14 s and d bosons between the U(5), O(6) and SU(3) limits: the lowest L = 2 level

In the interacting boson model of a nucleus, 14 bosons occupy one s and five d states. With n_d the number of d bosons, d̃_m = (−1)^m d_(−m) and T_k = [d† × d̃] coupled to rank k,
H = 11 n_d − Q·Q − n_d², Q = d†s + s†d̃ − 0.8 (√7/2) T₂,
in units of the quadrupole strength. Bound E, the lowest energy with angular momentum L = 2.

After allowing for any numerical error, bounds are rounded outwards (lower ones down, upper ones up), and gaps come from the printed numbers. In the pair matrices, diagonal elements are rounded down, and the others away from zero.

Q = 0.2 Q′ + 0.8 Q″ mixes generators of O(6) and SU(3), so Q·Q = 0.2 Q′·Q′ + 0.8 Q″·Q″ − 0.28 T₂·T₂. In the labels σ of O(6) and τ of O(5), Q′·Q′ = σ(σ + 4) − τ(τ + 3), while Q″·Q″ = C/2 − 3L(L + 1)/8 with the SU(3) Casimir C = λ² + μ² + λμ + 3λ + 3μ, and T₂·T₂ = [4n_d(n_d + 5) − 4τ(τ + 3) + L(L + 1)]/14. So at L = 2, H = f − 0.2 σ(σ + 4) − 0.4 C, with f = 11.4 n_d − 0.92 n_d² + 0.12 τ(τ + 3) + 1.92, and E is at least the sum of the parts' minima. This L allows τ = 1, 2, 4, 5, 7, … with n_d = τ, τ + 2, …, and f is least at n_d = 14, τ = 2. With σ ≤ 14 and C ≤ 28·31 (at λ = 28, μ = 0), E ≥ −17.6 − 50.4 − 347.2 ≥ −415.20. The first two parts both conserve τ, and together are tridiagonal in n_d, since σ(σ + 4) = 14·18 − P†P with P = d̃·d̃ − s². At τ = 14 the only element is (−40.64). Next, τ = 10 has no level below −32.65, τ = 13 none below −30.80 and τ = 8 none below −29.58, nor do the remaining τ. So E ≥ −40.64 − 347.2 ≥ −387.84.

H is also a sum over 91 pairs, once one-body terms are shared among 13 partners. On the pair states (s², d²) of spin 0, (sd, d²) of spin 2 and d² of spin 4, the pair Hamiltonian, rounded so that its lowest eigenvalues can only fall, is [−0.7693, −4.4722; −4.4722, −3.0277], [−1.7785, 2.9934; 2.9934, −0.3077] and −1.4277, with lowest eigenvalues ≥ −6.5111, −4.1256 and −1.4277. So E ≥ 91·(−6.5111) ≥ −592.52. Fixing ⟨L·L⟩ = 6 gives −409.28. That optimum is no state, since its unrounded moments give ⟨|d†s − s†d̃|²⟩ ≈ −227 and ⟨T₃·T₃⟩ ≈ −51.

Squares of one-body operators can't be negative, so they can be subtracted from H first, as can any multiple of L·L − 6, which vanishes in this sector. The best choice, rounded, is O₁†·O₁ + 0.2906 (L·L − 6), with O₁ = −0.37 d†s + 0.491 s†d̃ + 0.078 (√7/2) T₂. The pair matrices become [−0.8554, −3.6597; −3.6597, 0.1504], [−2.3435, 2.9757; 2.9757, 1.1526] and −4.0464, with lowest eigenvalues ≥ −4.0466, −4.0467 and −4.0464. So E ≥ 91·(−4.0467) ≥ −368.25. Unrounded, the bound is −368.24. Reoptimized, it falls to −377.63 without the squares of rank 2, while any other one kind can be left out to these digits.

The lowest L = 2 states of the three symmetry limits, and diagonalization (564 states), give upper bounds. The relaxations' moments are uncertified.
source | bound on E | ⟨n_d⟩ | ⟨n_d²⟩ | ⟨Q·Q⟩
U(5) vibrator | ≤ −83.11 | 1.00 | 1.00 | 93.12
O(6) γ-soft rotor | ≤ −244.66 | 6.20 | 42.23 | 270.63
SU(3) rotor | ≤ −363.81 | 9.02 | 84.75 | 378.33
diagonalization | ≤ −364.02 | 9.12 | 86.79 | 377.56
with squares (40 ms) | ≥ −368.24 | 9.09 | 90.45 | 377.80
pairs and L·L (20 ms) | ≥ −409.28 | 8.61 | 120.50 | 383.45
So −368.24 ≤ E ≤ −364.02, with the lower bound from the unrounded squares, which aren't printed. Relative to the quadrupole energy 377.56, the gaps are 14% for the separate Casimirs, 6.3% for the tridiagonal bound, 12% for pairs with ⟨L·L⟩ fixed and 1.1% with squares.

Two lower bounds and the upper bound, for even L up to 8:
L | tridiagonal | with squares | E ≤
0 | −385.45 | −369.98 | −365.97
2 | −387.84 | −368.24 | −364.02
4 | −383.36 | −364.17 | −359.47
6 | −376.32 | −357.76 | −352.37
8 | −366.72 | −349.03 | −342.76
E(2) − E(0) lies between −2.27 and 5.96, so these bounds don't order the two.